The first gap of the optical superlattice 0.5 cos 2x + 0.8 cos 6x − 1.5 cos 8x

An atom on the infinite line has H = −d²/dx² + V with V = 0.5 cos 2x + 0.8 cos 6x − 1.5 cos 8x, of period π, in recoil units. Bound the gap between bands 1 and 2.

Bounds are rounded outwards (lower ones down, upper ones up). Percentages, and bounds on the gap for this V, come from the printed numbers.

V is even, so by Floquet theory gap n lies between the levels aₙ and bₙ that grow out of cos nx and sin nx. Here they are a₁ and b₁, of antiperiod π. Adding the amplitudes gives V ≥ v = −2.8.

a₁ is the lowest level among cos x, cos 3x, cos 5x, …, where
V cos x = 0.25 cos x + 0.25 cos 3x + 0.4 cos 5x − 0.35 cos 7x − 0.75 cos 9x
V cos 3x = 0.25 cos x + 0.4 cos 3x − 0.5 cos 5x + 0.4 cos 9x − 0.75 cos 11x
V cos 5x = 0.4 cos x − 0.5 cos 3x + 0.25 cos 7x + 0.4 cos 11x − 0.75 cos 13x
Twice the mean of f(H − E)g, for f and g up to cos 5x, is the matrix

  [1.25 − E, 0.25, 0.4]
  [0.25, 9.4 − E, −0.5]
  [0.4, −0.5, 25 − E]

At E = 1.236 its pivots in Gaussian elimination (exact in sign) are 0.0140, 3.70 and −3.45. As one is negative, min–max gives a₁ < 1.236. On the omitted waves H − E ≥ q² + v − E, where q ≥ 7 is the wave number. So the Schur complement is at least the matrix minus Σ uuᵀ/(q² + v − E), with u each wave's column of couplings. For the lower bound take E = 1.224:

omitted | u | denominator
cos 7x | (−0.35, 0, 0.25) | 49 − 2.8 − 1.224 = 44.976
cos 9x | (−0.75, 0.4, 0) | 81 − 2.8 − 1.224 = 76.976
cos 11x | (0, −0.75, 0.4) | 121 − 2.8 − 1.224 = 116.976
cos 13x | (0, 0, −0.75) | 169 − 2.8 − 1.224 = 164.976

The entries that change are
(1, 1): 0.026 − 0.1225/44.976 − 0.5625/76.976 ≈ 0.01597
(1, 2): 0.25 + 0.3/76.976 ≈ 0.25390
(1, 3): 0.4 + 0.0875/44.976 ≈ 0.40195
(2, 2): 8.176 − 0.16/76.976 − 0.5625/116.976 ≈ 8.16911
(2, 3): −0.5 + 0.3/116.976 ≈ −0.49744
(3, 3): 23.776 − 0.0625/44.976 − 0.16/116.976 − 0.5625/164.976 ≈ 23.76983

The pivots become 0.0160, 4.13 and 2.17. As none is negative, a₁ ≥ 1.224.

b₁ is the lowest level among sin x, sin 3x, sin 5x, …, where
V sin x = −0.25 sin x + 0.25 sin 3x − 0.4 sin 5x + 1.15 sin 7x − 0.75 sin 9x
V sin 3x = 0.25 sin x − 0.4 sin 3x + sin 5x + 0.4 sin 9x − 0.75 sin 11x
V sin 5x = −0.4 sin x + sin 3x + 0.25 sin 7x + 0.4 sin 11x − 0.75 sin 13x
Up to sin 5x the matrix is

  [0.75 − E, 0.25, −0.4]
  [0.25, 8.6 − E, 1]
  [−0.4, 1, 25 − E]

At E = 0.735 its pivots are 0.0150, 3.70 and −2.29. As one is negative, b₁ < 0.735. For the lower bound take E = 0.697:

omitted | u | denominator
sin 7x | (1.15, 0, 0.25) | 49 − 2.8 − 0.697 = 45.503
sin 9x | (−0.75, 0.4, 0) | 81 − 2.8 − 0.697 = 77.503
sin 11x | (0, −0.75, 0.4) | 121 − 2.8 − 0.697 = 117.503
sin 13x | (0, 0, −0.75) | 169 − 2.8 − 0.697 = 165.503

The entries that change are
(1, 1): 0.053 − 1.3225/45.503 − 0.5625/77.503 ≈ 0.01668
(1, 2): 0.25 + 0.3/77.503 ≈ 0.25387
(1, 3): −0.4 − 0.2875/45.503 ≈ −0.40632
(2, 2): 7.903 − 0.16/77.503 − 0.5625/117.503 ≈ 7.89615
(2, 3): 1 + 0.3/117.503 ≈ 1.00255
(3, 3): 24.303 − 0.0625/45.503 − 0.16/117.503 − 0.5625/165.503 ≈ 24.29687

The pivots become 0.0167, 4.03 and 1.59. As none is negative, b₁ ≥ 0.697.

So 0.489 ≤ a₁ − b₁ ≤ 0.539. With other numbers of waves in each sector:

waves | b₁ | a₁ | uncertainty/gap | time
1 | [0.694, 0.751] | [1.219, 1.251] | 17% | 2 ms
2 | [0.696, 0.743] | [1.223, 1.243] | 13% | 3 ms
3 | [0.697, 0.735] | [1.224, 1.236] | 9.5% | 2 ms
4 | [0.6991, 0.7068] | [1.2249, 1.2325] | 2.9% | 2 ms
5 | [0.699393, 0.699410] | [1.2251996, 1.2252047] | 0.0042% | 2 ms
6 | [0.6993939, 0.6993996] | [1.2251996, 1.2252015] | 0.0014% | 2 ms
7 | [0.6993940, 0.6993964] | [1.22519972, 1.22519993] | 0.00050% | 2 ms

The gap therefore lies in [0.52580332, 0.52580593].

A band's Wannier function is centred on x = 0 if its two edges have the same parity, and on π/2 otherwise (Kohn, Zak). Certified with up to 24 waves, and rounded outwards:

band | bottom | top | centre
1 | a₀ ≥ −0.0612 | b₁ ≤ 0.6994 | π/2
2 | a₁ ≥ 1.2251 | a₂ ≤ 3.9704 | 0
3 | b₂ ≥ 3.9721 | b₃ ≤ 8.5416 | 0

Changing one amplitude:

amplitude of cos 8x | a₁ − b₁
1.5 | [0.475, 0.476]
0 | [0.500, 0.501]
−0.75 | [0.513, 0.514]
−1.5 | [0.525, 0.526]
−3 | [0.550, 0.551]
−4.5 | [0.575, 0.576]